Quantum energy of scalar vibrations on the bisected hexagonal lattice at T = 1/4

The infinite bisected hexagonal lattice has sites A to F in each cell (r₁,r₂). The bonds are A–B, A–C, A–E, A–E(0,−1), A–E(1,−1), A–F(0,−1), B–D(−1,0), B–E, B–E(0,−1), C–D, C–E, C–E(1,−1), D–E, D–E(1,0), D–E(1,−1), D–F, E–F, E–F(−1,0) and their translates, where a bare letter means cell 0. Each site has one displacement u, with mass 2 on A, D and 1 on B, C, E, F and a pinning energy (1/2)u². Bonds have energy ½κ(u − u′)², with κ = 1 on every bond. With ħ and Boltzmann's constant 1, bound W, the excess of the quantum over the classical mean energy per mode.

Bounds are rounded outwards (lower ones down, upper ones up), and the gaps between them come from the printed numbers.

W is the mean of g = T(y coth y − 1), y = 2√x, over the eigenvalues x = ω² of D, the matrix of force constants with each row divided by the mass of its site. As a sum of 2Tx/(x + ν²) over Matsubara frequencies ν, g(x) has derivatives of alternating sign. The absolute entries of D map the site weights (1, 1, 1, 1, 4, 1) to (11, 15, 15, 11, 64, 15), at most 16 times as much, so x ≤ 16, and pinning gives x ≥ 1/2.

Each of the two sites A and D has six springs to mass 1, so Dᵢᵢ = 7/2 and (D²)ᵢᵢ = (7/2)² + 6×1/2 = 61/4.
Each of the three sites B, C and F has two springs to mass 2 and two springs to mass 1, so Dᵢᵢ = 5 and (D²)ᵢᵢ = 5² + 2×1/2 + 2×1 = 28.
Site E has six springs to mass 2 and six springs to mass 1, so Dᵢᵢ = 13 and (D²)ᵢᵢ = 13² + 6×1/2 + 6×1 = 178.

For k = 0, 1, …, the moments mₖ = ⟨xᵏ⟩ begin 1, 35/6, 195/4, 12683/24, 105595/16, 8432675/96, 76834179/64, 6370407323/384. The means of (16 − x)xᵏ begin 61/6, 535/12, 6037/24, 89071/48, 1704445/96, 39343063/192. Those of (x − 1/2)xᵏ begin 16/3, 275/6, 6049/12, 152051/24, 4057945/48, 111034931/96, and with both factors 79/2, 917/4, 13839/8, 269229/16.

A Gauss, Radau or Lobatto rule replaces the spectrum by a few weighted nodes with the same moments up to order K, fixing none, one or both ends of x's range as nodes. The others are the roots of a polynomial that is orthogonal under the weight which vanishes at those ends. The rule integrates a Hermite interpolant of g, whose remainder has one sign, so rules with a node at 1/2 give lower bounds and the others upper bounds.
K = 1: Lobatto gives (61/93) g(1/2) + (32/93) g(16) ≈ 0.097 + 0.602, so W ≥ 0.699.
   Gauss gives g(35/6), so W ≤ 0.958.
K = 2: Radau gives (265/777) g(1/2) + (512/777) g(275/32) ≈ 0.050 + 0.801, so W ≥ 0.851.
   Radau gives 0.8753 g(535/122) + (530/4251) g(16) ≈ 0.6981 + 0.2182, so W ≤ 0.917.
K = 3: Lobatto gives 0.1754 g(1/2) + 0.7304 g(917/158) + 0.09415 g(16) ≈ 0.026 + 0.697 + 0.165, so W ≥ 0.888.
   Gauss, from the roots of 530x² − 8787x + 25420, gives 0.7696 g(3.734) + 0.23042 g(12.845) ≈ 0.5518 + 0.3553, so W ≤ 0.908.
K = 4: Radau, from the roots of 14106x² − 256447x + 870604, gives 0.083564 g(1/2) + 0.73583 g(4.5173) + 0.18061 g(13.663) ≈ 0.0124 + 0.5983 + 0.2886, so W ≥ 0.8993.
   Radau, from the roots of 3418x² − 45907x + 116746, gives 0.6881 g(3.408) + 0.251354 g(10.0233) + 0.06058 g(16) ≈ 0.4639 + 0.3351 + 0.1060, so W ≤ 0.9050.
K = 5: Lobatto, from the roots of 63098x² − 1072341x + 3460317, gives 0.07117 g(1/2) + 0.72747 g(4.3302) + 0.172132 g(12.6647) + 0.02923 g(16) ≈ 0.01053 + 0.57540 + 0.26325 + 0.05115, so W ≥ 0.9003.
   Gauss, from the roots of 93496x³ − 1997350x² + 10779155x − 14916332, gives 0.2848 g(2.163) + 0.5498 g(5.311) + 0.1654 g(13.89) ≈ 0.1394 + 0.4962 + 0.2669, so W ≤ 0.9025.

Gaps are relative to the last row's midpoint, W ≈ 0.902, and some odd K are skipped.
K | W ≥ | W ≤ | gap/W
6 | 0.90188 | 0.90234 | 0.051%
7 | 0.90206 | 0.90225 | 0.021%
8 | 0.902110 | 0.902188 | 0.0086%
10 | 0.9021508 | 0.9021589 | 0.00090%
12 | 0.9021539 | 0.9021551 | 0.00013%
13 | 0.90215449 | 0.90215491 | 4.7×10⁻⁵%
These rules and 20 exact moments took 0.2 s. The Wigner–Kirkwood series begins 35/18 − 13/3 + 50732/2835 − 12068/135 ≈ −73.89, with growing terms. At K = 8, knowing only x ≤ 32 gives W ≤ 0.902225, and having no ceiling W ≤ 0.902246, which multiply the gap by 1.5 and 1.7. A floor of 0 in place of 1/2 gives W ≥ 0.902074, which multiplies it by 1.5.

The derivatives of √x and ln x alternate too, so the K = 13 rules put the zero-point energy per mode at 1.150577 ≤ ⟨ω⟩/2 ≤ 1.150590. Applied to T ln(2 sinh y), which includes the classical T ln(ω/T), they give the whole free energy per mode, 1.150265 ≤ f ≤ 1.150289.